A moment bootstrap for the spinless t–V model on a chain with four-rings, 8-rings and five sites per cell at n = 3/10

Spinless fermions move on an infinite one-dimensional lattice with sites A, B, C, D and E in each cell. Each cell's bonds, with the far end's cell offset in brackets, are of four types:
  α: A–B, A–D
  β: B–C, C–D
  γ: C–E
  δ: A–E(1), E–A(1)
Coordination numbers are 4 for A, 2 for B and D, and 3 for C and E.

  H = Σ_bonds [−t T_ij + V n_i n_j],

with T_ij = c†_i c_j + h.c. and n_i = c†_i c_i. Here t = 1 and V = 1. There are n = 3/10 fermions per site, or 3/2 per cell, and e is the ground-state energy per site. Which families of operators raise the lower bound on e most?

Bounds on e are rounded outwards (lower ones down, upper ones up). Gaps and percentages come from the rounded bounds.

For any operators O_a, the matrix ⟨O_a† O_b⟩ is positive semidefinite. The expectation values (moments) of a ground state averaged over the symmetries of H obey this. So the least energy of all symmetric moments that do, and that have the given density, is a lower bound, which a sum of squares certifies. Sites are named by position, so B1 is site B of cell 1. The equations of motion
  [c(A1), H] = −[c(E0) + c(B1) + c(D1) + c(E2)] + [n(E0) + n(B1) + n(D1) + n(E2)] c(A1),
  [c(B0), H] = −[c(A0) + c(C0)] + [n(A0) + n(C0)] c(B0),
  [c(C0), H] = −[c(B0) + c(D0) + c(E0)] + [n(B0) + n(D0) + n(E0)] c(C0)
suggest which O to try.

Positive density matrices on single bonds, kept throughout, give e ≥ −0.88853. At that optimum the amplitudes g = ⟨c†_i c_j⟩ around site A have Σg² = 2 × 0.2896² + 2 × 0.4607² ≈ 0.592, above Pauli's limit ⟨n⟩(1 − ⟨n⟩) = 0.507 × 0.493 ≈ 0.250. Operators are taken from windows: those of radius 0 to 7, counted in bonds, around the site C0 hold 1, 4, 7, 15, 23, 35, 43 and 55 sites. Taking as O every c_i and c†_i in the largest window gives −0.62567. With windows of radius 0, 1, 2, 3, 5 and 7 this bound is −0.88853, −0.88853, −0.72542, −0.63962, −0.62720 and −0.62567.

Upper bounds come from trial states. Uncorrelated sites, filled at random, have energy 0.126. A Hartree–Fock state with about equal densities on equivalent sites gives e ≤ −0.55700. Matrix-product states of bond dimension 16, 40 and 100 give e ≤ −0.56156, −0.56353 and −0.56376. A gap is the distance from a lower bound to −0.56376, relative to the energy 0.126 + 0.56376 = 0.68976 gained over the uncorrelated sites.

Each round now tries every remaining family and keeps the best. One-site operators fill the window of radius 4, and the others that of radius 3, which has 15 bonds. Here a pair i, j is a bond; a triple i, j, k is any three connected sites; l is two bonds from i; ñ_i = n_i − ½. Adjoints are included. The 6-site ρ is the density matrix of the sites A0 B0 C0 D0 E0 A1. A ground state also has ⟨[H, O]⟩ = 0, which is tried for number-conserving O of low degree whose equation needs no new moments. Trials above a size limit were skipped. Each entry is the rise of the rounded lower bound, in percent of the distance 0.06191 from −0.62567 to the upper bound, and 0 stands for anything under 0.05.
family | new moments at first | round 1 | round 2 | round 3 | round 4
{n_i, c†_i c_j} | 163 | 3.3 | 1.3 | 0 | not tried
c_i c_j | 31 | 0 | 0 | 0 | 0
ñ_i c_j | 362 | 70.6 | kept | kept | kept
c†_i c_j c_k | 1140 | 0 | not tried | not tried | not tried
ñ_i ñ_j c_k | 1356 | 20.9 | not tried | not tried | not tried
c_i c_j c_k | 143 | 0 | 0 | 0 | not tried
c†_i c_l | 151 | 0 | 0 | 0 | not tried
c_i c_l | 83 | 0 | 0 | 0 | not tried
ñ_i c_l | 700 | 0 | 13.4 | kept | kept
6-site ρ | 263 | 24.9 | 6.0 | 0.9 | kept
⟨[H, O]⟩ = 0 | 0 | no equations | 0.9 | 0.5 | 0.5
Once ñ_i c_j is in, the gain from ñ_i c_l grows from 0% to 13.4%. Once ñ_i c_j is in, the gain from ⟨[H, O]⟩ = 0 grows from 0% to 0.9%. Most of what 6-site ρ offered in round 1 is also supplied by ñ_i c_j. Most of what 6-site ρ offered in round 2 is also supplied by ñ_i c_l.

In the ladder each row adds to those above it. The last columns are some uncertified means at one optimum. Sums and limits use their unrounded values.
added | moments | largest matrix | seconds for this solve alone | lower bound | gap | T_ij on α | T_ij on β | T_ij on γ | T_ij on δ | n_i n_j on δ | Σg² | Pauli's limit
bonds only | 12 | 2 | <0.1 | −0.88853 | 47% | 0.579 | 0.401 | 0.638 | 0.921 | 0.000 | 0.592 | 0.250
c_i | 125 | 55 | 0.1 | −0.62567 | 9.0% | 0.437 | 0.441 | 0.539 | 0.416 | 0.000 | 0.182 | 0.238
ñ_i c_j | 487 | 85 | 0.6 | −0.58199 | 2.6% | 0.408 | 0.469 | 0.504 | 0.404 | 0.036 | 0.165 | 0.231
ñ_i c_l | 1401 | 141 | 6 | −0.57367 | 1.4% | 0.415 | 0.465 | 0.514 | 0.399 | 0.047 | 0.165 | 0.232
6-site ρ | 1571 | 141 | 6 | −0.57309 | 1.4% | 0.417 | 0.463 | 0.516 | 0.398 | 0.048 | 0.166 | 0.232
⟨[H, O]⟩ = 0 | 1571 | 141 | 7 | −0.57277 | 1.3% | 0.416 | 0.469 | 0.515 | 0.394 | 0.048 | 0.164 | 0.231

From the bound −0.57277 after round 4, leaving out c_i costs 0.03308; ñ_i c_j costs 0.02555; ñ_i c_l costs 0.00500; 6-site ρ costs 0.00060; ⟨[H, O]⟩ = 0 costs 0.00032.

The gap 0.00901 of the best bound splits among the terms of H by the difference of their uncertified means:
term | coefficient per site | mean in the bound | in the best trial state | part of the gap
T_ij on α bonds | −0.4 | 0.41572 | 0.43223 | −0.00660
n_i n_j on α bonds | 0.4 | 0.02175 | 0.02328 | 0.00061
T_ij on β bonds | −0.4 | 0.46933 | 0.45503 | 0.00572
n_i n_j on β bonds | 0.4 | 0.01719 | 0.02295 | 0.00230
T_ij on γ bonds | −0.2 | 0.51527 | 0.53760 | −0.00447
n_i n_j on γ bonds | 0.2 | 0.03533 | 0.04047 | 0.00103
T_ij on δ bonds | −0.4 | 0.39353 | 0.38573 | 0.00312
n_i n_j on δ bonds | 0.4 | 0.04770 | 0.06592 | 0.00729
These approximate parts add up to 0.00900.

Result: −0.57277 ≤ e ≤ −0.56376, a gap of 1.3%.